Contact forces on a line: energy bounds for ABC with masses 6 : 1 : 2

Particles on a continuous line, at zero total momentum, have H = Σpᵢ²/2mᵢ − Σgᵢⱼ δ(xᵢ − xⱼ), with ħ = 1, masses m_A = 6, m_B = 1 and m_C = 2, and couplings g_AC = 3, g_BC = 2 and g_AB = 1, 2 or 5. Bound the bottom E of the spectrum of ABC, and test its stability.

Bounds given as decimals are rounded outwards (lower ones down, upper ones up), and decimal values of ε down. Percentages come from the printed numbers.

Pairs. If the kinetic energy is shared out as Σaᵢⱼpᵢⱼ², with pᵢⱼ conjugate to xᵢ − xⱼ, each attractive pair contributes at least −g²/4a. With μ the reduced mass, the naive a = 1/(4μ) drops the pairs' overall motion, and Hall and Post's a = (mᵢ + mⱼ)/(2μΣm) does not. Their optimized version also mixes spectators' momenta into each pᵢⱼ (particles are numbered alphabetically). Percentages are gaps to the best upper bound, relative to its size.
For g_AB = 1, the attractive pairs AB, AC and BC get a = (7/24, 1/6, 3/8) and E ≥ −6/7 − 27/2 − 8/3 = −715/42 (72%), or a = (49/108, 8/27, 1/4) and E ≥ −27/49 − 243/32 − 4 ≥ −12.145 (23%). With p₁₂ = (p₁ − p₂)/2 + (13/32)p₃, p₁₃ = (p₁ − p₃)/2 + (1/8)p₂ and p₂₃ = (p₂ − p₃)/2 − (6/17)p₁, the shares can be a = (0.2084, 0.3217, 0.4531), rounded down, and E ≥ −10.401 (5.3%).
For g_AB = 2, the attractive pairs AB, AC and BC get a = (7/24, 1/6, 3/8) and E ≥ −24/7 − 27/2 − 8/3 = −823/42 (62%), or a = (49/108, 8/27, 1/4) and E ≥ −108/49 − 243/32 − 4 ≥ −13.80 (14%). With p₁₂ = (p₁ − p₂)/2 + (3/8)p₃, p₁₃ = (p₁ − p₃)/2 + (1/6)p₂ and p₂₃ = (p₂ − p₃)/2 − (5/18)p₁, the shares can be a = (0.3327, 0.3104, 0.3572), rounded down, and E ≥ −13.06 (7.9%).
For g_AB = 5, the attractive pairs AB, AC and BC get a = (7/24, 1/6, 3/8) and E ≥ −150/7 − 27/2 − 8/3 = −1579/42 (63%), or a = (49/108, 8/27, 1/4) and E ≥ −675/49 − 243/32 − 4 ≥ −25.37 (10%). With p₁₂ = (p₁ − p₂)/2 + (15/46)p₃, p₁₃ = (p₁ − p₃)/2 + (11/38)p₂ and p₂₃ = (p₂ − p₃)/2 − (1/17)p₁, the shares can be a = (0.4954, 0.2710, 0.2429), rounded down, and E ≥ −25.04 (8.5%).

Orderings. Cut space into the orderings of the particles, and split each contact's g into shares y and y′ for the two orderings that meet there. In one ordering, give the particles numbers u that step up by y from left to right. Completing the squares |∂ᵢΨ + 2mᵢuᵢΨ|², with Σmu shifted to 0, absorbs those shares and leaves the energy ε = −2[Σmu² − (Σmu)²/Σm], so E ≥ min ε. One choice is y = g/2. Another is Barta's, 2mᵢuᵢ = −∂ᵢ ln ψ for ψ = exp(−Σκᵢⱼ|xᵢ − xⱼ|) with κ = μg, and then ε is ψ's local energy. Mirror images are counted together.
For g_AB = 1, κ = 6/7 (AB), 9/2 (AC) and 4/3 (BC).
ordering | ε for y = g/2 | 2mu from ψ | its ε
ABC | −61/9 | −75/14, −10/21, 35/6 | −925/84
ACB | −133/9 | −75/14, 19/6, 46/21 | −613/84
BAC | −73/9 | −46/21, −51/14, 35/6 | −1009/84
Halving is limited by ACB, where u = (0, 3/2, 5/2) and E ≥ −2[43/4 − (11/2)²/9] = −133/9 (50%). Barta's choice is limited by BAC, and gives E ≥ −1009/84 (22%).
For g_AB = 2, κ = 12/7 (AB), 9/2 (AC) and 4/3 (BC).
ordering | ε for y = g/2 | 2mu from ψ | its ε
ABC | −112/9 | −87/14, 8/21, 35/6 | −991/84
ACB | −133/9 | −87/14, 19/6, 64/21 | −871/84
BAC | −91/9 | −64/21, −39/14, 35/6 | −1159/84
Halving is limited by ACB, where u = (0, 3/2, 5/2) and E ≥ −2[43/4 − (11/2)²/9] = −133/9 (22%). Barta's choice is limited by BAC, and gives E ≥ −1159/84 (14%).
For g_AB = 5, κ = 30/7 (AB), 9/2 (AC) and 4/3 (BC).
ordering | ε for y = g/2 | 2mu from ψ | its ε
ABC | −373/9 | −123/14, 62/21, 35/6 | −1621/84
ACB | −133/9 | −123/14, 19/6, 118/21 | −2077/84
BAC | −193/9 | −118/21, −3/14, 35/6 | −2041/84
Halving is limited by ABC, where u = (0, 5/2, 7/2) and E ≥ −2[123/4 − (19/2)²/9] = −373/9 (80%). Barta's choice is limited by ACB, and gives E ≥ −2077/84 (7.2%).

Best shares. Maximizing min ε, with y + y′ ≥ g at each contact, is a convex problem, whose solution is rounded here. The last column compares its multipliers with the orderings' probabilities in the best one-term trial state, each rounded so that they add up to 1. For g_AB = 1:
ordering | y | ε | probability
ABC | 0.231, 1.58 | −9.927 | 0.179 / 0.170
ACB | 1.417, 0.42 | −9.933 | 0.376 / 0.415
BAC | 0.769, 1.583 | −9.930 | 0.445 / 0.415
So E ≥ −9.933, and with six decimals in y, E ≥ −9.930 (0.52%, 0.05 s).
For g_AB = 2:
ordering | y | ε | probability
ABC | 0.776, 1.223 | −12.13 | 0.200 / 0.199
ACB | 1.423, 0.777 | −12.13 | 0.358 / 0.377
BAC | 1.224, 1.577 | −12.12 | 0.442 / 0.424
So E ≥ −12.13, and with six decimals in y, E ≥ −12.120 (0.17%, 0.01 s).
For g_AB = 5:
ordering | y | ε | probability
ABC | 2.337, 0.099 | −23.12 | 0.250 / 0.270
ACB | 1.505, 1.901 | −23.12 | 0.304 / 0.294
BAC | 2.663, 1.495 | −23.10 | 0.446 / 0.436
So E ≥ −23.12, and with six decimals in y, E ≥ −23.107 (0.15%, 0.01 s).

Upper bounds. The state exp(−Σ c × gap between neighbours) is continuous if each rate c depends only on the two groups that the gap separates, and an ordering then has weight Π1/c, as does its mirror image.
For g_AB = 1, ψ has c = 75/14 (A|BC), 46/21 (B|AC) and 35/6 (C|AB), and the weighted mean of its ε gives E ≤ −9.793. Rates (5.6, 2.3, 5.6) give −9.844, and a sum of six such terms gives −9.879 (0.5 s).
For g_AB = 2, ψ has c = 87/14 (A|BC), 64/21 (B|AC) and 35/6 (C|AB), and the weighted mean of its ε gives E ≤ −12.06. Rates (6.4, 3, 5.7) give −12.085, and a sum of six such terms gives −12.100 (0.6 s).
For g_AB = 5, ψ has c = 123/14 (A|BC), 118/21 (B|AC) and 35/6 (C|AB), and the weighted mean of its ε gives E ≤ −23.03. Rates (8.9, 5.5, 6) give −23.057, and a sum of six such terms gives −23.073 (1.1 s).

Result. The same method bounds the fragments, whose energies are the break-up thresholds. For g_AB = 1, −9.930 ≤ E ≤ −9.879. The thresholds obey E(AC) ≥ −27/4, E(BC) ≥ −4/3 and E(AB) ≥ −3/7, so ABC is stable by at least 3.1. For g_AB = 2, −12.120 ≤ E ≤ −12.100. The thresholds obey E(AC) ≥ −27/4, E(AB) ≥ −12/7 and E(BC) ≥ −4/3, so ABC is stable by at least 5.3. For g_AB = 5, −23.107 ≤ E ≤ −23.073. The thresholds obey E(AB) ≥ −75/7, E(AC) ≥ −27/4 and E(BC) ≥ −4/3, so ABC is stable by at least 12.